Raising a lower bound with T1 and T2 operators, a few at a time: 5 electrons in 5 orbitals of CrF(CO)₃

CrF(CO)₃, tetrahedral at the metal. Bond lengths in Å: C5–O6, C7–O8 1.15. We keep 5 electrons in 5 localized ROHF/6-31G orbitals of the doublet, and freeze the other 70. Filled in the mean field: 1 = π(C5–O6), 2 = π(C7–O8). Half filled: 3 = d(Cr). Empty: 4 = π*(C5–O6), 5 = π*(C7–O8).

Let a_p and b_p remove an up and a down electron from orbital p, and E_pq = a_p†a_q + b_p†b_q. Then H = Σ h_pq E_pq + ½ Σ (pq|rs) (E_pq E_rs − δ_qr E_ps) is defined by these rounded integrals, with h_pq = h_qp and (pq|rs) = (qp|rs) = (rs|pq). Any others are set to zero. That can drop small repulsion integrals. With that and the rounding, this H is only a model of the active space. Energies are in millihartree.
h11 = −1719, h22 = −1719, h33 = −1180, h44 = −1240, h55 = −1240, h12 = −1, h13 = 10, h14 = 52, h15 = −2, h23 = 9, h24 = −2, h25 = 52, h34 = −67, h35 = −67, h45 = 19
(11|11) = 626, (11|22) = 118, (11|33) = 201, (11|44) = 501, (11|55) = 137, (22|22) = 626, (22|33) = 201, (22|44) = 137, (22|55) = 501, (33|33) = 570, (33|44) = 280, (33|55) = 280, (44|44) = 534, (44|55) = 168, (55|55) = 534
(13|13) = 8, (14|14) = 139, (23|23) = 8, (25|25) = 139, (34|34) = 34, (35|35) = 34, (45|45) = 2
(11|13) = −37, (11|14) = −111, (11|15) = 2, (11|23) = 5, (11|24) = 2, (11|25) = 11, (11|34) = 62, (11|35) = −13, (11|45) = −7, (22|13) = 5, (22|14) = 11, (22|15) = 2, (22|23) = −37, (22|24) = 2, (22|25) = −111, (22|34) = −13, (22|35) = 62, (22|45) = −7, (33|13) = 17, (33|14) = 34, (33|15) = −4, (33|23) = 17, (33|24) = −4, (33|25) = 34, (33|34) = −83, (33|35) = −83, (33|45) = 18, (44|13) = −5, (44|14) = 23, (44|15) = −2, (44|23) = 8, (44|25) = 17, (44|34) = 44, (44|35) = −26, (44|45) = −4, (55|13) = 8, (55|14) = 17, (55|23) = −5, (55|24) = −2, (55|25) = 23, (55|34) = −26, (55|35) = 44, (55|45) = −4
(13|14) = 31, (13|34) = −5, (13|35) = −2, (14|15) = −4, (14|25) = 3, (14|34) = −7, (14|35) = −4, (23|25) = 31, (23|34) = −2, (23|35) = −5, (24|25) = −4, (25|34) = −4, (25|35) = −7, (34|35) = 18, (34|45) = −6, (35|45) = −6

E₀ is the lowest energy of this finite-basis H for 5 electrons with total spin 1/2. ⟨H⟩ is linear in the moments γ_pq = ⟨E_pq⟩ and Γ(pq|rs) = ⟨E_pq E_rs⟩ − δ_qr γ_ps, the spin-free one- and two-electron reduced density matrices (RDMs). As H is real, we can take the state to be real, with γ_pq = γ_qp and Γ(pq|rs) = Γ(rs|pq) = Γ(qp|sr). Minimizing ⟨H⟩ over all values of the moments that meet a chosen set of necessary conditions is a semidefinite program, and gives a lower bound (the variational 2-RDM method, or bootstrap).

Our operators are the excitations E_pq, the triplet excitations M_pq = √6 b_p†a_q, the singlet pairs S_pq = b_q a_p + b_p a_q, the triplet pairs T_pq = √6 a_q a_p, the hole pairs S† and T†, and c_p = √2 a_p and c†. The square roots only clear fractions. Averaging a state over all directions of its spin leaves γ and Γ unchanged, so we always do so, for trial states too. Then γ and Γ determine the averages of our operators' products, through ⟨a_p†a_q⟩ = γ_pq/2, ⟨a_p†b_r†b_s a_q⟩ = [2Γ(pq|rs) + Γ(ps|rq)]/6 and ⟨a_p†a_r†a_s a_q⟩ = [Γ(pq|rs) − Γ(ps|rq)]/6, and the same with a and b exchanged.

The N-representability conditions that we impose are:
- Sum rules, two for the number of electrons and one for the total spin: Σ γ_pp = 5, Σ_r Γ(pq|rr) = 4γ_pq and Σ Γ(pq|qp) = −4.
- The square O†O has ⟨O†O⟩ ≥ 0 for every real combination O of the operators in a chosen basis, so that their moment matrix ⟨A†B⟩ is positive semidefinite. It has a block for each type of operator, and the constant 1 counts as type E. Complete blocks give the P (S, T), Q (S†, T†) and G (E, M) conditions.

For a cubic operator O, the three-body terms cancel in the anticommutator {O†, O} = O†O + OO†, which we take as its square. So ⟨{O†, O}⟩ ≥ 0 is one more condition on the same moments (Erdahl). Cubic operators in the basis get blocks of their own, with entries ⟨{A†, B}⟩. The blocks Ec and Ma hold the products E_pq c_r (spin 1/2) and M_pq a_r (spin 3/2), and if complete they give the T2 condition. Sc and Ta hold S_pq c_r (spin 1/2) and T_pq a_r (spin 3/2), and give T1. Not all are independent, as S_pq c_r + S_qr c_p + S_rp c_q = 0. As in the T2′ condition, block Ec can also take linear operators L′ and L″, through ⟨(O + L′)†(O + L′) + (O + L″)(O + L″)†⟩ ≥ 0.

This H is small enough to diagonalize, so we do that first. To make a trial state, we take the main kets of the exact lowest state, and optimize and round their amplitudes. This trial state, which we don't normalize, gives an upper bound. In its kets, pq creates the singlet pair a_p†b_q† + a_q†b_p†, pp creates a_p†b_p†, and a lone p creates a_p†.
ψ = 1000|11 22 3⟩ − 140|11 55 3⟩ − 140|22 44 3⟩ + 39|11 33 5⟩ + 39|22 33 4⟩ + 25|11 25 3⟩ + 25|14 22 3⟩ + 19|44 55 3⟩ − 17|11 33 2⟩ − 15|22 33 1⟩ − 14|11 35 2⟩ − 13|22 34 1⟩ − 11|11 22 4⟩ − 11|11 22 5⟩ − 7|11 55 2⟩ − 7|22 44 1⟩ − 5|33 44 5⟩ − 5|33 55 4⟩ + 4|11 25 4⟩ + 4|14 22 5⟩ + 3|11 23 4⟩ + 3|11 45 3⟩ + 3|13 22 5⟩ + 3|22 45 3⟩ − 2|14 55 3⟩ − 2|25 44 3⟩ + 2|33 44 2⟩ + 2|34 55 1⟩ + 2|35 44 2⟩ − |14 25 3⟩
Its energy is U ≈ −5585.773, and its correlation energy, counted from its first ket, is 42. The orbitals hold 1.96, 1.96, 1.00, 0.04 and 0.04 electrons. By the gap we mean U minus the lower bound, and by a gain or loss a rise or fall of the lower bound. We also use E₀ to judge our progress and decide when to stop.

We start with every linear and quadratic operator in the basis. The bound is then −5586.846.

At each step we look for single operators or small groups that would rule out the current minimizer, and shortlist them, mainly by cheap estimates that use ψ. We try each candidate by solving again, and keep the one that raises the bound most per operator. Those that we show or work through are picked afterwards: the winner, and a sample that favours large gains and violations. Choices are made before rounding, and ties or very near ties are broken arbitrarily. Gains, losses and computed bounds follow from the rounded gaps, so a very small gain or loss shows as zero. Moments, matrix entries, weights and other diagnostics are each rounded from unrounded values, so they can disagree in the last digits, or show as zero when small. Numbers are computed in floating point unless they are called proved. Proved bounds are rounded outwards, and the windows between them come from the printed numbers, as do percentages. By the minimizer we mean the optimal moments, taken near their analytic centre if they aren't unique.

In tables, O combines the new operators, and perhaps some already in the basis, so that its square has a negative average at the minimizer.

Steps 1 and 2, showing only what we keep:
step | gap | add | O | ⟨{O†, O}⟩ | in ψ | gain
1 | 1.073 | T12a4, T12a5 | T12a4 − T12a5 | −0.025 | 0.0007 | 0.110
2 | 0.963 | S13c4 | S13c4 | −0.018 | 0.0004 | 0.031

The dual solution is a certificate: it writes ⟨H⟩ as the bound plus nonnegative terms, such as weighted squares. A term's slack is its value in ψ, so the slacks add up to the gap and show where the bound, or ψ, falls short. In a tight certificate, an operator's square can therefore have a large weight only if the operator nearly annihilates ψ. A certificate's split into squares isn't unique, so squares that we quote in different places can come from different splits. If a square averages to −v at the minimizer, forcing it up to zero should raise the bound by about kv²/2, where k is its stiffness. A new operator often gains more than that, since it allows other squares too. One extra solve gives the stiffness of every square: 1/k = gᵀ(∇²Φ)⁻¹g, where g is the gradient of that average with respect to the independent moments, and Φ = −μ Σ log det is the interior-point solver's barrier, summed over the blocks and scalar inequalities, at the central path's point with μ = gap/200.

Step 3. The gap is 0.932. We try 50 candidates, and show 8.
(a) The minimizer has Γ(23|32) = −0.990 (−0.981 in ψ; coefficient 8 in ⟨H⟩). For A = E32c5,
⟨{A†, A}⟩ = 2γ33 + Γ(22|55) + 2Γ(23|32) − Γ(33|55) = −0.015
So O = A has ⟨{O†, O}⟩ = −0.015, against 0.0043 in ψ.
Adding E32c5 would give the enlarged matrix the lowest eigenvalue −0.015, whose eigenvector's square has stiffness 280, which suggests a gain of 0.032. It gains 0.026.
(b) The minimizer has Γ(23|32) = −0.990 (−0.981 in ψ; coefficient 8 in ⟨H⟩). For A = S23c5,
⟨{A†, A}⟩ = 4 − 2γ22 − 2γ33 − 2γ55 + 2Γ(22|33) + Γ(22|55) + 2Γ(23|32) + Γ(33|55) = −0.019
So O = A has ⟨{O†, O}⟩ = −0.019, against 0.0004 in ψ.
Adding S23c5 would give eigenvalue −0.019 and stiffness 280, so we expect 0.051. It gains 0.038.
Gains from other candidates: S25c3 and S35c2 → 0.038; S25c4 → 0.003; S34c5 → 0.002; S35c4 → 0.008; T13a5 → 0.023; T23a4 → 0.034.
We keep S23c5, which takes three electrons from π(C7–O8), d(Cr) and π*(C7–O8). Since S23c5 takes an electron from the nearly empty π*(C7–O8), and its adjoint puts an electron into the nearly full π(C7–O8), both nearly annihilate ψ, and its square averages to only 0.0004 there. The new certificate has S23c5 in the square of S23c5 − 0.39 S13c4, with weight 3.2.

Step 4. The gap is 0.894. We try 51 candidates, and show 9.
Slack in each block or other part of the certificate, leaving out any that rounds to zero: E 0.48, M 0.24, S 0.09, S† 0.06, T 0.01, Ta 0.01.
(a) The minimizer has γ55 = 0.0436 (0.0422 in ψ). For A = S23c5 and B = S44c5,
⟨{A†, A}⟩ = 4 − 2γ22 − 2γ33 − 2γ55 + 2Γ(22|33) + Γ(22|55) + 2Γ(23|32) + Γ(33|55) = 0
⟨{A†, B}⟩ = 4Γ(24|34) = 0.046, ⟨{B†, B}⟩ = 8 − 8γ44 − 4γ55 + 4Γ(44|44) + 4Γ(44|55) = 7.68
So O = A − 0.006B has ⟨{O†, O}⟩ = −0.00028, against 0.00066 in ψ.
Adding S44c5 would give eigenvalue −0.00036 and stiffness 3300, so we expect less than 0.001. It gains 0.002.
(b) The minimizer has Γ(13|22) = 0.056 (0.030 in ψ; coefficient 10 in ⟨H⟩) and Γ(12|23) = −0.028 (−0.015 in ψ; coefficient 0 in ⟨H⟩). For A = T12a4 and B = T23a4,
⟨{A†, A}⟩ = 6 − 3γ11 − 3γ22 − 3γ44 + Γ(11|22) + Γ(11|44) − Γ(12|21) − Γ(14|41) + Γ(22|44) − Γ(24|42) = 0
⟨{A†, B}⟩ = 3γ13 + Γ(12|23) − Γ(13|22) − Γ(13|44) + Γ(14|43) = −0.024, ⟨{B†, B}⟩ = 6 − 3γ22 − 3γ33 − 3γ44 + Γ(22|33) + Γ(22|44) − Γ(23|32) − Γ(24|42) + Γ(33|44) − Γ(34|43) = 0.12
So O = A + 0.2B has ⟨{O†, O}⟩ = −0.0048, against 0.0040 in ψ.
Adding T23a4 would give eigenvalue −0.0051 and stiffness 1400, so we expect 0.018. It gains 0.028.
(c) The minimizer has Γ(11|23) = 0.060 (0.034 in ψ; coefficient 10 in ⟨H⟩) and Γ(12|31) = −0.030 (−0.017 in ψ; coefficient 0 in ⟨H⟩). For A = T12a5 and B = T13a5,
⟨{A†, A}⟩ = 6 − 3γ11 − 3γ22 − 3γ55 + Γ(11|22) + Γ(11|55) − Γ(12|21) − Γ(15|51) + Γ(22|55) − Γ(25|52) = 0
⟨{A†, B}⟩ = −3γ23 + Γ(11|23) − Γ(12|31) + Γ(23|55) − Γ(25|53) = 0.023, ⟨{B†, B}⟩ = 6 − 3γ11 − 3γ33 − 3γ55 + Γ(11|33) + Γ(11|55) − Γ(13|31) − Γ(15|51) + Γ(33|55) − Γ(35|53) = 0.12
So O = A − 0.2B has ⟨{O†, O}⟩ = −0.0044, against 0.0044 in ψ.
Adding T13a5 would give eigenvalue −0.0050 and stiffness 1500, so we expect 0.019. It gains 0.027.
Gains from other candidates: M42a4, M42a5 and M43a5 → 0.023; S14c3 → 0.001; S23c4 → 0.002; S34c5 → 0.021; S45c2 → 0.003; T23a5 → 0.003.
We keep T23a4, which takes three electrons from π(C7–O8), d(Cr) and π*(C5–O6).

Step 5. The gap is 0.866. We try 69 candidates, and show 4.
Terms with most slack, taking at most one from each block: the square of E22 + 0.99 E55 − 0.44 E25 − 1.55 + … with weight 148 has 0.16; the square of M25 + 0.95 M14 − 0.58 M11 − 0.51 M22 + … with weight 32 has 0.13; the square of S45 − 0.82 S35 − 0.81 S34 + 0.74 S33 + … with weight 7.1 has 0.05.
The off-diagonal moments that lower the minimizer's energy most, relative to ψ, are γ35 = 0.001 (−0.004 in ψ; coefficient −134 in ⟨H⟩), Γ(34|55) = 0.014 (0.000 in ψ; coefficient −52 in ⟨H⟩) and Γ(35|44) = 0.013 (0.000 in ψ; coefficient −52 in ⟨H⟩).
Gains from some candidates: S33c1 → 0.001; S34c5 → 0.018; S35c4 → 0.019; T13a5 → 0.022.
A larger group can help where its members can't. So when progress is slow, we may also add many of a block's operators at once, and repeatedly drop those that the certificate needs least. Of the groups along the way that are small enough for one step (never over 14) and keep over 15% of the gain that the pruning starts with, we take the one that gains most per operator. Blocks that are hardly violated or lack fewer than four operators are left out. A dash means that the operators added gain too little to be worth pruning, or that pruning left no such group. In block Ec the pruning starts from only 64 of the missing operators.
block | lowest eigenvalue if complete | missing operators | gain from all | group left by pruning | its gain | per operator
Ec | −0.037 | 135 | 0.831 | – | – | –
Ma | −0.012 | 50 | 0.391 | M11a4, M13a4, M22a5, M23a5, M31a3, M32a3 | 0.083 | 0.014
Sc | −0.024 | 48 | 0.644 | S11c3, S11c4, S15c2, S22c5, S24c1, S33c1, S33c4, S44c1, S44c3, S45c1, S55c3 | 0.104 | 0.0095
Ta | −0.0072 | 7 | 0.091 | T12a3, T13a4, T13a5, T14a5, T23a5, T24a5, T34a5 | 0.091 | 0.013
We keep T13a5, which takes three electrons from π(C5–O6), d(Cr) and π*(C7–O8).

Step 6. The gap is 0.844. We try 69 candidates, and show 9.
The minimizer has γ44 = 0.0434 (0.0421 in ψ) and Γ(34|53) = 0.009 (0.001 in ψ; coefficient 36 in ⟨H⟩). For A = S13c4 and B = S35c1,
⟨{A†, A}⟩ = 4 − 2γ11 − 2γ33 − 2γ44 + 2Γ(11|33) + Γ(11|44) + 2Γ(13|31) + Γ(33|44) = 0
⟨{A†, B}⟩ = γ45 + Γ(14|51) − Γ(33|45) − Γ(34|53) = −0.0061, ⟨{B†, B}⟩ = 4 − 2γ11 − 2γ33 − 2γ55 + Γ(11|33) + Γ(11|55) + 2Γ(33|55) + 2Γ(35|53) = 0.078
So O = A + 0.1B has ⟨{O†, O}⟩ = −0.00044, against 0.0012 in ψ.
Adding S35c1 would give eigenvalue −0.00079 and stiffness 3500, so we expect 0.001. It gains 0.002.
Other candidates:
add | lowest eigenvector of the enlarged matrix | eigenvalue −v | eigenvector's square in ψ | k | kv²/2 | gain
M13a4, M41a4 | M41a4 − 0.04 M13a4 | −0.00086 | 0.0014 | 2700 | 0.001 | 0.002
M42a5, M52a5, M53a5 | 0.7 M52a5 − 0.5 M53a5 + 0.4 M42a5 | −0.0015 | 0.0016 | 860 | 0.001 | 0.002
S34c1, S45c1 | 0.7 S13c4 − 0.4 S45c1 − 0.4 S34c1 + 0.4 S23c5 | −0.0022 | 0.0015 | 390 | 0.001 | 0.002
S34c5 | 0.9 S23c5 − 0.4 S13c4 − 0.05 S34c5 | −0.0042 | 0.0034 | 1400 | 0.012 | 0.018
S35c4 | 0.9 S13c4 − 0.5 S23c5 − 0.05 S35c4 | −0.0040 | 0.0033 | 1500 | 0.012 | 0.017
T12a3 | 0.7 T12a4 + 0.7 T12a5 − 0.1 T13a5 + 0.016 T12a3 + … | −0.00070 | 0.0025 | 15000 | 0.004 | 0.006
T12a3, T23a5 | 0.8 T23a5 + 0.5 T12a4 + 0.3 T12a5 + 0.1 T23a4 + … | −0.0018 | 0.0023 | 540 | 0.001 | 0.007
T34a5 | 0.7 T12a4 + 0.7 T12a5 − 0.1 T13a5 + 0.013 T34a5 + … | −0.00043 | 0.0032 | 15000 | 0.001 | 0.004
We keep S34c5, which takes three electrons from d(Cr), π*(C5–O6) and π*(C7–O8).

Step 7. The gap is 0.826. We try 69 candidates, and show 7.
Gains from some candidates: M22a3, M42a5 and M52a5 → 0.002; S13c5 → 0.002; S25c3 → 0.001; S33c4 → 0.006; S33c5 → 0.011; T12a3 → 0.005; T14a5 → 0.001.
We again add many operators at once and prune them. In block Ec the pruning starts from only 64 of the missing operators.
block | lowest eigenvalue if complete | missing operators | gain from all | group left by pruning | its gain | per operator
Ec | −0.038 | 135 | 0.791 | – | – | –
Ma | −0.010 | 50 | 0.372 | M11a3, M11a4, M13a4, M22a3, M22a5, M23a5, M31a3, M32a3, M41a3, M52a3 | 0.198 | 0.020
Sc | −0.024 | 47 | 0.604 | S11c3, S11c4, S14c5, S22c3, S24c1, S33c1, S33c4, S33c5, S44c1, S44c3, S44c5, S45c1 | 0.138 | 0.012
Ta | −0.0032 | 6 | 0.058 | T12a3, T13a4, T14a5, T23a5, T24a5, T34a5 | 0.058 | 0.010
We keep M11a3, M11a4, M13a4, M22a3, M22a5, M23a5, M31a3, M32a3, M41a3 and M52a3.

Step 8. The gap is 0.628. We try 51 candidates, and show 6.
Slack by part: E 0.33, M 0.04, S 0.05, S† 0.03, T 0.04, Ma 0.06, Sc 0.05, Ta 0.03.
Gains from some candidates: M31a4 → 0.008; S12c3 → 0.017; S22c4 → 0.003; S33c4 and S33c5 → 0.025; S33c5 → 0.015; S35c4 → 0.027.
We again add many operators at once and prune them. In block Ec the pruning starts from only 64 of the missing operators.
block | lowest eigenvalue if complete | missing operators | gain from all | group left by pruning | its gain | per operator
Ec | −0.027 | 135 | 0.593 | – | – | –
Ma | −0.0095 | 40 | 0.174 | M31a4, M32a5, M41a4, M52a5 | 0.036 | 0.0090
Sc | −0.015 | 47 | 0.413 | S11c3, S22c3, S33c1, S33c4, S33c5, S44c1, S45c1, S55c2 | 0.096 | 0.012
Ta | −0.0037 | 6 | 0.036 | – | – | –
We keep S35c4, which takes three electrons from d(Cr), π*(C5–O6) and π*(C7–O8).

Step 9. The gap is 0.601. We try 51 candidates, and show 7.
Terms with most slack: the square of E55 + 0.95 E22 − 0.93 E44 − 0.87 E11 + … with weight 95 has 0.12; the square of M22a3 − 0.97 M11a3 + 0.75 M11a4 − 0.72 M22a5 + … with weight 19 has 0.05; the square of T45 − 0.34 T35 + 0.34 T34 + 0.24 T25 + … with weight 2.8 has 0.043.
The minimizer has γ23 = 0.0198 (0.0171 in ψ; coefficient 18 in ⟨H⟩) and γ55 = 0.0435 (0.0422 in ψ). For A = S23c5 and B = S33c5,
⟨{A†, A}⟩ = 4 − 2γ22 − 2γ33 − 2γ55 + 2Γ(22|33) + Γ(22|55) + 2Γ(23|32) + Γ(33|55) = 0.0005
⟨{A†, B}⟩ = −4γ23 + 4Γ(23|33) + 2Γ(23|55) = −0.0059, ⟨{B†, B}⟩ = 8 − 8γ33 − 4γ55 + 4Γ(33|33) + 4Γ(33|55) = 0.006
So O = A + 0.6B has ⟨{O†, O}⟩ = −0.0044, against 0.0024 in ψ.
Adding S33c5 would give eigenvalue −0.0051 and stiffness 870, so we expect 0.011. It gains 0.020.
Other candidates:
add | eigenvector | −v | in ψ | k | kv²/2 | gain
M12a3 | 0.7 M22a3 + 0.7 M11a3 + 0.1 M12a3 + 0.09 M22a5 + … | −0.0013 | 0.0018 | 3800 | 0.003 | 0.007
M52a5 | 0.7 M22a5 − 0.7 M52a5 + 0.3 M22a3 + 0.03 M23a5 + … | −0.00041 | 0.00083 | 8400 | 0.001 | 0.004
S24c5 | 0.8 S23c5 − 0.5 S24c5 + 0.3 S13c4 + … | −0.0013 | 0.0015 | 600 | 0.001 | 0.002
S33c4 | 0.8 S13c4 + 0.6 S33c4 − 0.2 S23c5 − 0.03 S35c4 + … | −0.0054 | 0.0022 | 820 | 0.012 | 0.019
S35c1 | S23c5 − 0.1 S13c4 + 0.1 S35c1 + … | −0.0010 | 0.0016 | 7900 | 0.004 | 0.009
T12a3 | 0.7 T12a5 + 0.7 T12a4 − 0.09 T13a5 + 0.016 T12a3 + … | −0.00076 | 0.0019 | 20000 | 0.006 | 0.007
We keep S33c5, which takes three electrons from d(Cr) and π*(C7–O8).

Step 10. The gap is 0.581. We try 51 candidates, and show 12.
(a) The minimizer has Γ(35|44) = 0.014 (0.000 in ψ; coefficient −52 in ⟨H⟩) and Γ(13|51) = 0.010 (0.004 in ψ; coefficient 0 in ⟨H⟩). For A = S13c4 and B = S15c4,
⟨{A†, A}⟩ = 4 − 2γ11 − 2γ33 − 2γ44 + 2Γ(11|33) + Γ(11|44) + 2Γ(13|31) + Γ(33|44) = 0.0006
⟨{A†, B}⟩ = −2γ35 + 2Γ(11|35) + 2Γ(13|51) + Γ(35|44) = 0.0057, ⟨{B†, B}⟩ = 4 − 2γ11 − 2γ44 − 2γ55 + Γ(11|44) + 2Γ(11|55) + 2Γ(15|51) + Γ(44|55) = 0.004
So O = A − 0.8B has ⟨{O†, O}⟩ = −0.0060, against 0.0043 in ψ.
Adding S15c4 would give eigenvalue −0.0051 and stiffness 400, so we expect 0.005. It gains 0.006.
(b) The minimizer has Γ(34|55) = 0.014 (0.000 in ψ; coefficient −52 in ⟨H⟩) and γ55 = 0.0433 (0.0422 in ψ). For A = S23c5, B = S45c2 and C = S34c5,
⟨{A†, A}⟩ = 4 − 2γ22 − 2γ33 − 2γ55 + 2Γ(22|33) + Γ(22|55) + 2Γ(23|32) + Γ(33|55) = 0.00058
⟨{A†, B}⟩ = γ34 − Γ(22|34) − Γ(23|42) − Γ(34|55) − Γ(35|54) = −0.00122, ⟨{B†, B}⟩ = 4 − 2γ22 − 2γ44 − 2γ55 + Γ(22|44) + Γ(22|55) + 2Γ(44|55) + 2Γ(45|54) = 0.0068
⟨{A†, C}⟩ = −2γ24 + 2Γ(23|34) + 2Γ(24|33) + Γ(24|55) = 0.0329, ⟨{B†, C}⟩ = γ23 − Γ(23|44) − Γ(24|43) + Γ(25|53) = 0.016, ⟨{C†, C}⟩ = 4 − 2γ33 − 2γ44 − 2γ55 + 2Γ(33|44) + Γ(33|55) + 2Γ(34|43) + Γ(44|55) = 1.93
So O = A + 0.2B − 0.02C has ⟨{O†, O}⟩ = −0.00031, against 0.00091 in ψ.
Adding S45c2 would give eigenvalue −0.00041 and stiffness 5000, so we expect less than 0.001. It gains 0.001.
(c) The minimizer has Γ(11|55) = 0.075 (0.083 in ψ) and γ55 = 0.0433 (0.0422 in ψ). For A = T12a5, B = T13a5 and C = T12a3,
⟨{A†, A}⟩ = 6 − 3γ11 − 3γ22 − 3γ55 + Γ(11|22) + Γ(11|55) − Γ(12|21) − Γ(15|51) + Γ(22|55) − Γ(25|52) = 0.00133
⟨{A†, B}⟩ = −3γ23 + Γ(11|23) − Γ(12|31) + Γ(23|55) − Γ(25|53) = 0.0109, ⟨{B†, B}⟩ = 6 − 3γ11 − 3γ33 − 3γ55 + Γ(11|33) + Γ(11|55) − Γ(13|31) − Γ(15|51) + Γ(33|55) − Γ(35|53) = 0.114
⟨{A†, C}⟩ = −3γ35 + Γ(11|35) − Γ(13|51) + Γ(22|35) − Γ(23|52) = −0.043, ⟨{B†, C}⟩ = 3γ25 − Γ(11|25) + Γ(12|51) + Γ(23|35) − Γ(25|33) = −0.05, ⟨{C†, C}⟩ = 6 − 3γ11 − 3γ22 − 3γ33 + Γ(11|22) + Γ(11|33) − Γ(12|21) − Γ(13|31) + Γ(22|33) − Γ(23|32) = 2.89
So O = A − 0.1B + 0.01C has ⟨{O†, O}⟩ = −0.00018, against 0.0014 in ψ.
Adding T12a3 would give eigenvalue −0.00084 and stiffness 18000, so we expect 0.006. It gains 0.008.
Gains from other candidates: M11a5 → 0.005; M31a4 → 0.009; M44a5 → 0.005; M53a5 → 0.005; S15c2 → 0.001; S22c3 → 0.001; S33c4 → 0.020; S44c1 → 0.003; T13a4 → 0.002.
We keep S33c4, which takes three electrons from d(Cr) and π*(C5–O6). The new certificate has S33c4 in the square of S13c4 + 0.84 S33c4 + 0.75 S33c5 − 0.04 S35c4 + …, with weight 2.5, and its cross terms with S33c4 supply 17 of the coefficient 34 of Γ(13|33) in ⟨H⟩.

Step 11. The gap is 0.561. We try 62 candidates, and show 8.
The minimizer has γ23 = 0.0192 (0.0171 in ψ; coefficient 18 in ⟨H⟩) and Γ(23|44) = −0.006 (0.000 in ψ; coefficient 16 in ⟨H⟩). For A = T13a4 and B = T12a4,
⟨{A†, A}⟩ = 6 − 3γ11 − 3γ33 − 3γ44 + Γ(11|33) + Γ(11|44) − Γ(13|31) − Γ(14|41) + Γ(33|44) − Γ(34|43) = −0.0001
⟨{A†, B}⟩ = −3γ23 + Γ(11|23) − Γ(12|31) + Γ(23|44) − Γ(24|43) = −0.0017, ⟨{B†, B}⟩ = 6 − 3γ11 − 3γ22 − 3γ44 + Γ(11|22) + Γ(11|44) − Γ(12|21) − Γ(14|41) + Γ(22|44) − Γ(24|42) = 0.0019
So O = A + 0.6B has ⟨{O†, O}⟩ = −0.0015, against 0.00033 in ψ.
Adding T13a4 would give eigenvalue −0.0015 and stiffness 590, so we expect 0.001. It gains 0.000.
Other candidates:
add | eigenvector | −v | in ψ | k | kv²/2 | gain
M32a5 | 0.8 M22a5 − 0.5 M22a3 − 0.3 M32a5 + 0.03 M23a5 + … | −0.00075 | 0.00035 | 9400 | 0.003 | 0.008
M44a5 | 0.8 M22a5 + 0.4 M11a3 − 0.3 M11a4 − 0.2 M44a5 + … | −0.00027 | 0.00081 | 56000 | 0.002 | 0.005
S11c3 | 0.9 S33c4 + 0.5 S33c5 − 0.1 S13c4 − 0.03 S11c3 + … | −0.0040 | 0.0022 | 2000 | 0.016 | 0.014
S15c4 | 0.8 S13c4 − 0.6 S15c4 − 0.1 S33c5 − 0.1 S33c4 + … | −0.0042 | 0.0027 | 410 | 0.004 | 0.005
S22c3 | 0.9 S33c5 + 0.5 S33c4 − 0.08 S23c5 − 0.03 S22c3 + … | −0.0039 | 0.0023 | 1900 | 0.014 | 0.013
S24c5 | 0.8 S23c5 − 0.6 S24c5 − 0.2 S33c4 − 0.1 S33c5 + … | −0.0042 | 0.0028 | 390 | 0.003 | 0.005
T12a3 | 0.7 T12a5 + 0.7 T12a4 − 0.1 T13a5 + 0.016 T12a3 + … | −0.00071 | 0.0025 | 15000 | 0.004 | 0.005
We keep S11c3, which takes three electrons from π(C5–O6) and d(Cr). To see why S33c4 and S11c3 go together, note that S33c4|22 33 4⟩ = S11c3|11 22 3⟩. These kets have amplitudes 39 and 1000 in ψ, so they cancel in S33c4 − 0.039 S11c3. Its square averages to 0.0019 in ψ, against 0.0081 for S33c4 alone. The new certificate has S11c3 in the square of S33c4 + 0.73 S33c5 − 0.49 S13c4 − 0.04 S11c3 + …, with weight 2.8.

Step 12. The gap is 0.547. We try 63 candidates, and show 10.
(a) The minimizer has γ23 = 0.0188 (0.0171 in ψ; coefficient 18 in ⟨H⟩). For A = M22a5, B = M32a5 and C = M23a5,
⟨{A†, A}⟩ = 3γ22 − 3Γ(22|22) − Γ(22|55) − 2Γ(25|52) = 0.00229
⟨{A†, B}⟩ = 3γ23 − 3Γ(22|23) − 2Γ(23|55) − Γ(25|53) = 0.00266, ⟨{B†, B}⟩ = 3γ33 − 2Γ(22|33) + Γ(22|55) − Γ(23|32) − Γ(25|52) − 2Γ(33|55) − Γ(35|53) = 0.00420
⟨{A†, C}⟩ = −3Γ(22|23) + Γ(23|55) − Γ(25|53) = −0.0488, ⟨{B†, C}⟩ = −3Γ(23|23) = 0.0012, ⟨{C†, C}⟩ = 3γ22 − 2Γ(22|33) − 2Γ(22|55) − Γ(23|32) − Γ(25|52) + Γ(33|55) − Γ(35|53) = 2.99
So O = A − 0.6B + 0.02C has ⟨{O†, O}⟩ = −0.00017, against 0.0012 in ψ.
Adding M32a5 would give eigenvalue −0.0010 and stiffness 6200, so we expect 0.003. It gains 0.009.
(b) The minimizer has Γ(33|45) = −0.0042 (−0.0017 in ψ; coefficient 36 in ⟨H⟩) and Γ(33|33) = 0.0056 (0.0069 in ψ). For A = S33c5, B = S33c4, C = S22c3 and D = S34c5,
⟨{A†, A}⟩ = 8 − 8γ33 − 4γ55 + 4Γ(33|33) + 4Γ(33|55) = 0.0059
⟨{A†, B}⟩ = −4γ45 + 4Γ(33|45) = −0.0041, ⟨{B†, B}⟩ = 8 − 8γ33 − 4γ44 + 4Γ(33|33) + 4Γ(33|44) = 0.010
⟨{A†, C}⟩ = −4Γ(23|25) = 0.156, ⟨{B†, C}⟩ = −4Γ(23|24) = −0.001, ⟨{C†, C}⟩ = 8 − 8γ22 − 4γ33 + 4Γ(22|22) + 4Γ(22|33) = 3.99
⟨{A†, D}⟩ = −4γ34 + 4Γ(33|34) + 2Γ(34|55) = 0.053, ⟨{B†, D}⟩ = 2γ35 − 2Γ(33|35) + 2Γ(34|45) = −0.03, ⟨{C†, D}⟩ = −2Γ(24|25) = −0.02, ⟨{D†, D}⟩ = 4 − 2γ33 − 2γ44 − 2γ55 + 2Γ(33|44) + Γ(33|55) + 2Γ(34|43) + Γ(44|55) = 1.92
So O = A + 0.3B − 0.04C − 0.02D has ⟨{O†, O}⟩ = −0.0028, against 0.0016 in ψ.
Adding S22c3 would give eigenvalue −0.0035 and stiffness 1900, so we expect 0.012. It gains 0.013.
Gains from other candidates: M32a5, M52a5 and M53a5 → 0.016; M43a4 → 0.005; S15c2 → 0.001; S15c4, S33c1 and S45c1 → 0.019; S24c3 → 0.001; S24c5 → 0.006; T12a3 → 0.005; T14a5 → 0.002.
We keep S22c3, which takes three electrons from π(C7–O8) and d(Cr). Note that S33c5|11 33 5⟩ = S22c3|11 22 3⟩. These kets have amplitudes 39 and 1000 in ψ, so they cancel in S33c5 − 0.039 S22c3. Its square averages to 0.0019 in ψ, against 0.0081 for S33c5 alone. The new certificate has S22c3 in the square of S33c4 + 0.95 S33c5 − 0.38 S23c5 − 0.04 S22c3 + …, with weight 2.9.

Step 13. The gap is 0.534. We try 69 candidates, and show 14.
(a) The minimizer has γ13 = 0.0169 (0.0149 in ψ; coefficient 20 in ⟨H⟩) and Γ(13|41) = 0.0068 (0.0101 in ψ; coefficient 62 in ⟨H⟩). For A = M11a4, B = M31a4, C = M11a3 and D = M13a4,
⟨{A†, A}⟩ = 3γ11 − 3Γ(11|11) − Γ(11|44) − 2Γ(14|41) = 0.00204
⟨{A†, B}⟩ = 3γ13 − 3Γ(11|13) − 2Γ(13|44) − Γ(14|43) = 0.00256, ⟨{B†, B}⟩ = 3γ33 − 2Γ(11|33) + Γ(11|44) − Γ(13|31) − Γ(14|41) − 2Γ(33|44) − Γ(34|43) = 0.0049
⟨{A†, C}⟩ = −Γ(11|34) − 2Γ(13|41) = −0.00017, ⟨{B†, C}⟩ = −3Γ(13|43) = −0.0005, ⟨{C†, C}⟩ = 3γ11 − 3Γ(11|11) − Γ(11|33) − 2Γ(13|31) = 0.0104
⟨{A†, D}⟩ = −3Γ(11|13) + Γ(13|44) − Γ(14|43) = −0.043, ⟨{B†, D}⟩ = −3Γ(13|13) = 0.001, ⟨{C†, D}⟩ = 3Γ(11|14) + Γ(13|34) − Γ(14|33) = 0.137, ⟨{D†, D}⟩ = 3γ11 − 2Γ(11|33) − 2Γ(11|44) − Γ(13|31) − Γ(14|41) + Γ(33|44) − Γ(34|43) = 2.99
So O = A − 0.5B − 0.4C + 0.03D has ⟨{O†, O}⟩ = −0.00090, against 0.00053 in ψ.
Adding M31a4 would give eigenvalue −0.00088 and stiffness 7900, so we expect 0.003. It gains 0.008.
(b) The minimizer has Γ(34|35) = 0.0032 (0.0001 in ψ; coefficient 36 in ⟨H⟩). For A = S45c1 and B = S33c1,
⟨{A†, A}⟩ = 4 − 2γ11 − 2γ44 − 2γ55 + Γ(11|44) + Γ(11|55) + 2Γ(44|55) + 2Γ(45|54) = 0.006
⟨{A†, B}⟩ = 4Γ(34|35) = 0.0130, ⟨{B†, B}⟩ = 8 − 4γ11 − 8γ33 + 4Γ(11|33) + 4Γ(33|33) = 0.011
So O = A − 0.8B has ⟨{O†, O}⟩ = −0.0078, against 0.015 in ψ.
Adding S33c1 and S45c1 would give eigenvalue −0.0070 and stiffness 800, so we expect 0.020. They gain 0.021, and separately they gain 0.003 and 0.001.
Gains from other candidates: M11a5 and M31a4 → 0.010; M22a4 → 0.002; M32a5 → 0.008; M41a4 and M43a4 → 0.006; M43a4 → 0.004; S12c3 → 0.009; S23c4 → 0.008; S24c5, S33c2 and S45c2 → 0.028; S33c2 and S45c2 → 0.021; S34c2 → 0.001; T12a3 → 0.003; T23a5 → 0.001.
We keep S33c1 and S45c1. The new certificate has S33c1 in the square of S45c1 − 0.65 S33c1 + 0.63 S33c5 − 0.56 S33c4 + …, with weight 2.9.

Step 14. The gap is 0.513. We try 61 candidates, and show 13.
(a) The minimizer has Γ(23|44) = −0.007 (0.000 in ψ; coefficient 16 in ⟨H⟩) and γ44 = 0.0431 (0.0421 in ψ). For A = S33c4, B = S23c4 and C = S11c3,
⟨{A†, A}⟩ = 8 − 8γ33 − 4γ44 + 4Γ(33|33) + 4Γ(33|44) = 0.0076
⟨{A†, B}⟩ = −4γ23 + 4Γ(23|33) + 2Γ(23|44) = −0.0172, ⟨{B†, B}⟩ = 4 − 2γ22 − 2γ33 − 2γ44 + 2Γ(22|33) + Γ(22|44) + 2Γ(23|32) + Γ(33|44) = 0.077
⟨{A†, C}⟩ = −4Γ(13|14) = 0.154, ⟨{B†, C}⟩ = −2Γ(12|14) = 0.00, ⟨{C†, C}⟩ = 8 − 8γ11 − 4γ33 + 4Γ(11|11) + 4Γ(11|33) = 3.99
So O = A + 0.2B − 0.04C has ⟨{O†, O}⟩ = −0.0021, against 0.0039 in ψ.
Adding S23c4 would give eigenvalue −0.0035 and stiffness 1300, so we expect 0.008. It gains 0.013.
(b) The minimizer has Γ(12|31) = −0.023 (−0.017 in ψ; coefficient 0 in ⟨H⟩) and Γ(24|43) = 0.005 (0.000 in ψ; coefficient 0 in ⟨H⟩). For A = S13c4, B = S14c2 and C = S35c4,
⟨{A†, A}⟩ = 4 − 2γ11 − 2γ33 − 2γ44 + 2Γ(11|33) + Γ(11|44) + 2Γ(13|31) + Γ(33|44) = 0.00061
⟨{A†, B}⟩ = γ23 − Γ(11|23) − Γ(12|31) + Γ(24|43) = 0.00189, ⟨{B†, B}⟩ = 4 − 2γ11 − 2γ22 − 2γ44 + Γ(11|22) + 2Γ(11|44) + 2Γ(14|41) + Γ(22|44) = 0.0090
⟨{A†, C}⟩ = −2γ15 + 2Γ(13|35) + 2Γ(15|33) + Γ(15|44) = 0.0320, ⟨{B†, C}⟩ = −Γ(13|25) − Γ(15|23) = 0.000, ⟨{C†, C}⟩ = 4 − 2γ33 − 2γ44 − 2γ55 + Γ(33|44) + 2Γ(33|55) + 2Γ(35|53) + Γ(44|55) = 1.92
So O = A − 0.2B − 0.02C has ⟨{O†, O}⟩ = −0.00030, against 0.0010 in ψ.
Adding S14c2 would give eigenvalue −0.00055 and stiffness 4000, so we expect 0.001. It gains 0.004.
(c) The minimizer has γ34 = −0.0013 (−0.0039 in ψ; coefficient −134 in ⟨H⟩) and Γ(34|44) = 0.0042 (0.0056 in ψ; coefficient 88 in ⟨H⟩). For A = S44c1 and B = S34c1,
⟨{A†, A}⟩ = 8 − 4γ11 − 8γ44 + 4Γ(11|44) + 4Γ(44|44) = 0.0034
⟨{A†, B}⟩ = −4γ34 + 2Γ(11|34) + 4Γ(34|44) = −0.0050, ⟨{B†, B}⟩ = 4 − 2γ11 − 2γ33 − 2γ44 + Γ(11|33) + Γ(11|44) + 2Γ(33|44) + 2Γ(34|43) = 0.0047
So O = A + 0.9B has ⟨{O†, O}⟩ = −0.0018, against 0.0038 in ψ.
Adding S34c1 and S44c1 would give eigenvalue −0.0064 and stiffness 800, so we expect 0.016. They gain 0.021, and separately they gain 0.004 and 0.010.
Gains from other candidates: M32a5 → 0.007; M32a5 and M52a5 → 0.009; M54a5 → 0.010; S13c2 → 0.004; S13c5 → 0.007; S34c1 → 0.004; S44c5 → 0.010; S55c2 → 0.012; T12a3 → 0.003; T23a5 → 0.002.
We keep S23c4, which takes three electrons from π(C7–O8), d(Cr) and π*(C5–O6). Since S23c4 takes an electron from the nearly empty π*(C5–O6), and its adjoint puts an electron into the nearly full π(C7–O8), both nearly annihilate ψ, and its square averages to only 0.080 there. The new certificate has S23c4 in the square of S33c4 − 0.24 S45c1 + 0.21 S33c5 + 0.13 S23c4 + …, with weight 6.8, and its cross terms with S23c4 supply 6.9 of the coefficient 34 of Γ(23|33) in ⟨H⟩.

Step 15. The gap is 0.500. We try 61 candidates.
As a check, we then solve for each operator not yet in block Sc, with these gains: S11c2 → 0.000; S11c4 → 0.002; S11c5 → 0.006; S12c3 → 0.010; S12c4 → 0.003; S12c5 → 0.003; S13c2 → 0.003; S13c5 → 0.009; S14c2 → 0.007; S14c3 → 0.006; S14c5 → 0.006; S15c2 → 0.002; S15c3 → 0.004; S15c4 → 0.006; S22c1 → 0.001; S22c4 → 0.002; S22c5 → 0.001; S23c1 → 0.004; S24c1 → 0.007; S24c3 → 0.004; S24c5 → 0.003; S25c1 → 0.002; S25c3 → 0.001; S25c4 → 0.005; S33c2 → 0.006; S34c1 → 0.006; S34c2 → 0.004; S35c1 → 0.003; S35c2 → 0.001; S44c1 → 0.008; S44c2 → 0.001; S44c3 → 0.002; S44c5 → 0.010; S45c2 → 0.001; S45c3 → 0.000; S55c1 → 0.001; S55c2 → 0.014; S55c3 → 0.002; S55c4 → 0.003.
The best of these is also the best of our candidates. We keep S55c2, which takes three electrons from π(C7–O8) and π*(C7–O8).

Step 16. The gap is 0.486. We try 68 candidates, and show 8.
add | eigenvector | −v | in ψ | k | kv²/2 | gain
E14c4, E24c1, E34c1 | 0.8 E24c1 − 0.7 E34c1 + 0.03 E14c4 | −0.0010 | 0.0056 | 270 | <0.001 | 0.000
M32a5 | 0.8 M22a5 − 0.6 M22a3 − 0.2 M32a5 + 0.04 M23a5 + … | −0.00043 | 0.00037 | 24000 | 0.002 | 0.006
M42a4 | 0.9 M22a3 + 0.4 M42a4 + 0.06 M22a5 − 0.04 M11a4 + … | −0.0036 | 0.0024 | 460 | 0.003 | 0.007
S24c1 | 0.6 S24c1 + 0.6 S13c4 + 0.4 S33c4 − 0.1 S33c1 + … | −0.0036 | 0.0022 | 910 | 0.006 | 0.009
S35c1 | 0.8 S33c5 − 0.4 S33c4 − 0.3 S45c1 − 0.1 S35c1 + … | −0.0010 | 0.0016 | 2100 | 0.001 | 0.002
S44c1 | 0.6 S13c4 − 0.6 S44c1 + 0.3 S45c1 + 0.3 S33c4 + … | −0.0023 | 0.0028 | 2900 | 0.008 | 0.012
T12a3 | 0.9 T12a4 + 0.5 T12a5 + 0.1 T23a4 + 0.013 T12a3 + … | −0.00037 | 0.0018 | 6200 | <0.001 | 0.001
T13a4 | 0.7 T13a4 + 0.7 T12a4 + 0.07 T23a4 + 0.03 T12a5 + … | −0.0043 | 0.00060 | 730 | 0.007 | 0.007
We keep S44c1, which takes three electrons from π(C5–O6) and π*(C5–O6).

Step 17. The gap is 0.474. We try 55 candidates, and show 8.
add | eigenvector | −v | in ψ | k | kv²/2 | gain
E14c4, E24c1, E34c1 | 0.7 E34c1 − 0.7 E24c1 − 0.03 E14c4 | −0.00026 | 0.0056 | 300 | <0.001 | 0.000
M32a5 | 0.7 M22a5 − 0.6 M22a3 − 0.3 M32a5 + 0.04 M23a5 + … | −0.00064 | 0.00032 | 16000 | 0.003 | 0.009
S12c3 | 0.7 S23c5 + 0.5 S13c4 + 0.4 S45c1 − 0.015 S12c3 + … | −0.00041 | 0.0024 | 18000 | 0.002 | 0.010
S14c2 | 0.8 S13c4 − 0.5 S33c4 − 0.3 S14c2 + 0.2 S44c1 + … | −0.0011 | 0.0015 | 2100 | 0.001 | 0.005
S15c4 | 0.5 S45c1 − 0.5 S33c1 − 0.5 S15c4 − 0.3 S33c5 + … | −0.0015 | 0.0067 | 1400 | 0.002 | 0.003
S24c1 | 0.6 S24c1 + 0.5 S13c4 + 0.4 S33c4 + 0.4 S44c1 + … | −0.0028 | 0.0017 | 900 | 0.004 | 0.005
S44c5 | 0.8 S45c1 − 0.5 S33c1 + 0.3 S23c5 − 0.015 S44c5 + … | −0.0015 | 0.0049 | 7200 | 0.008 | 0.012
T13a4 | 0.8 T12a4 + 0.6 T13a4 + 0.07 T23a4 + 0.03 T12a5 + … | −0.0023 | 0.00068 | 1000 | 0.003 | 0.004
We keep S44c5, which takes three electrons from π*(C5–O6) and π*(C7–O8). Note that (S45c1)†|14 22 3⟩ = 0.5 (S44c5)†|11 22 3⟩. These kets have amplitudes 25 and 1000 in ψ, so they cancel in the adjoint of S45c1 − 0.013 S44c5. Its square averages to 0.0039 in ψ, against 0.0057 for S45c1 alone.

Step 18. The gap is 0.462. We try 55 candidates, and show 6.
Gains from some candidates: M32a5 → 0.008; S12c3 → 0.009; S12c4 → 0.002; S15c3 → 0.010; S35c2 → 0.001; T13a4 → 0.004.
We again add many operators at once and prune them. In block Ec the pruning starts from only 64 of the missing operators.
block | lowest eigenvalue if complete | missing operators | gain from all | group left by pruning | its gain | per operator
Ec | −0.017 | 135 | 0.427 | – | – | –
Ma | −0.0057 | 40 | 0.094 | M31a4, M32a5, M53a5, M54a5 | 0.023 | 0.0058
Sc | −0.013 | 36 | 0.247 | S14c5, S25c4, S33c2, S44c3, S45c2, S55c3, S55c4 | 0.132 | 0.019
Ta | −0.0028 | 6 | 0.010 | – | – | –
We keep S14c5, S25c4, S33c2, S44c3, S45c2, S55c3 and S55c4.

At step 2 we also tried adding many operators at once and pruning them, but got no better small group. With 35 operators added, the bound is −5586.103 and the gap is 0.330. We stop here to keep the program small.

To judge what completing one block would gain, we can add up kv²/2 over the negative eigenvectors that it would have at the last minimizer:
block | lowest eigenvalue | Σ kv²/2 | gain
Ec | −0.0081 | 0.31 | 0.295
Ma | −0.0029 | 0.034 | 0.056
Sc | −0.0074 | 0.056 | 0.115
Ta | −0.0018 | 0.004 | 0.012
Completing every cubic block would leave a gap of 0.031.

A cheaper search takes the candidate with the highest score per operator at each step, without trying the others. Let −v be the lowest eigenvalue that the candidate's block would have at the minimizer, and s the average in ψ of that eigenvector's square. To offset the factors √6, we divide the violations in blocks Ma and Ta by 1.5 before comparing them. From the same start, each score picks up to 17 operators, and stops sooner if it finds no candidate that fits. These are its picks, and the gap after each:
By the violation v: S13c4 → 1.026; S23c5 → 0.958; S33c4 → 0.944; S33c5 → 0.908; S13c5 → 0.897; S23c4 → 0.887; S34c5 → 0.852; S34c1 → 0.828; S35c2 → 0.787; S22c3 → 0.754; S11c3 → 0.719; S35c4 → 0.677; S33c2 and S45c2 → 0.630; S55c2 → 0.611; S45c1 → 0.592; S13c2 → 0.561.
By the relative violation v/(v + s): S23c5 → 1.030; S13c4 → 0.958; T12a4 → 0.939; T12a5 → 0.894; T13a4 → 0.891; T23a5 → 0.887; S14c3 → 0.887; S25c3 → 0.885; T24a5 → 0.876; T14a5 → 0.862; T12a3 → 0.830; S44c3 → 0.812; S11c3 → 0.791; S44c1 → 0.787; S11c4 → 0.784; S24c1 → 0.772; S33c4 → 0.765.
By their product v²/(v + s): S13c4 → 1.026; S23c5 → 0.958; S33c4 and S33c5 → 0.908; S22c3 → 0.889; S13c5 → 0.868; S35c2 → 0.863; S34c1 → 0.836; S34c5 → 0.773; S11c3 → 0.740; S23c4 → 0.719; S35c4 → 0.677; S12c5 → 0.676; S55c2 → 0.668; S55c3 → 0.638; S44c1 → 0.618; S44c3 → 0.575.
By the estimate kv²/2, capped at gap × v/(v + s): S13c4 → 1.026; S23c5 → 0.958; T12a4 and T12a5 → 0.894; T23a4 → 0.866; T13a5 → 0.844; S34c5 → 0.826; S33c5 → 0.815; S22c3 → 0.806; S13c5 → 0.795; S35c2 → 0.786; T23a5 → 0.756; S55c3 → 0.736; S33c2 and S45c2 → 0.714; S13c2 → 0.677; S55c2 → 0.634.
The search above, which also added many operators at once and pruned them, left 0.628 after 17 operators.

The sum-of-squares certificate for the conditions that we chose, rounded to rational numbers and verified in exact arithmetic, proves E₀ ≥ −5586.103. These are some of its main squares:
weight | operator | slack
142 | E14 + 0.14 E41 − 0.1 E22 + 0.29 + … | 0.032
132 | S22† − 0.39 S25† + 0.13 S55† − 0.1 S23† + … | 0.006
126 | S11† − 0.41 S14† + 0.13 S44† − 0.11 S13† + … | 0.004
85 | E44 + 0.99 E11 − 0.72 E55 − 0.7 E22 + … | 0.026
43 | M22a3 + 0.22 M22a5 + 0.15 M11a4 + 0.04 M52a3 + … | 0.014
41 | M11a3 + 0.2 M11a4 + 0.08 M22a5 + 0.04 M41a3 + … | 0.015
Note that M11a3|14 22 3⟩ = −M41a3|11 22 3⟩ and M11a3|22 34 1⟩ = M41a3|11 22 3⟩. In ψ, |14 22 3⟩, |22 34 1⟩ and |11 22 3⟩ have amplitudes 25, −13 and 1000, so they cancel in M11a3 + 0.038 M41a3. Its square averages to 0.0040 in ψ, against 0.0092 for M11a3 alone.

With the trial state, we have proved −5586.103 ≤ E₀ ≤ −5585.773, a window of 0.330, or 0.79% of ψ's correlation energy. Our earlier diagonalization gave E₀ ≈ −5585.797, so the lower bound is off by 0.306 and the upper by 0.024.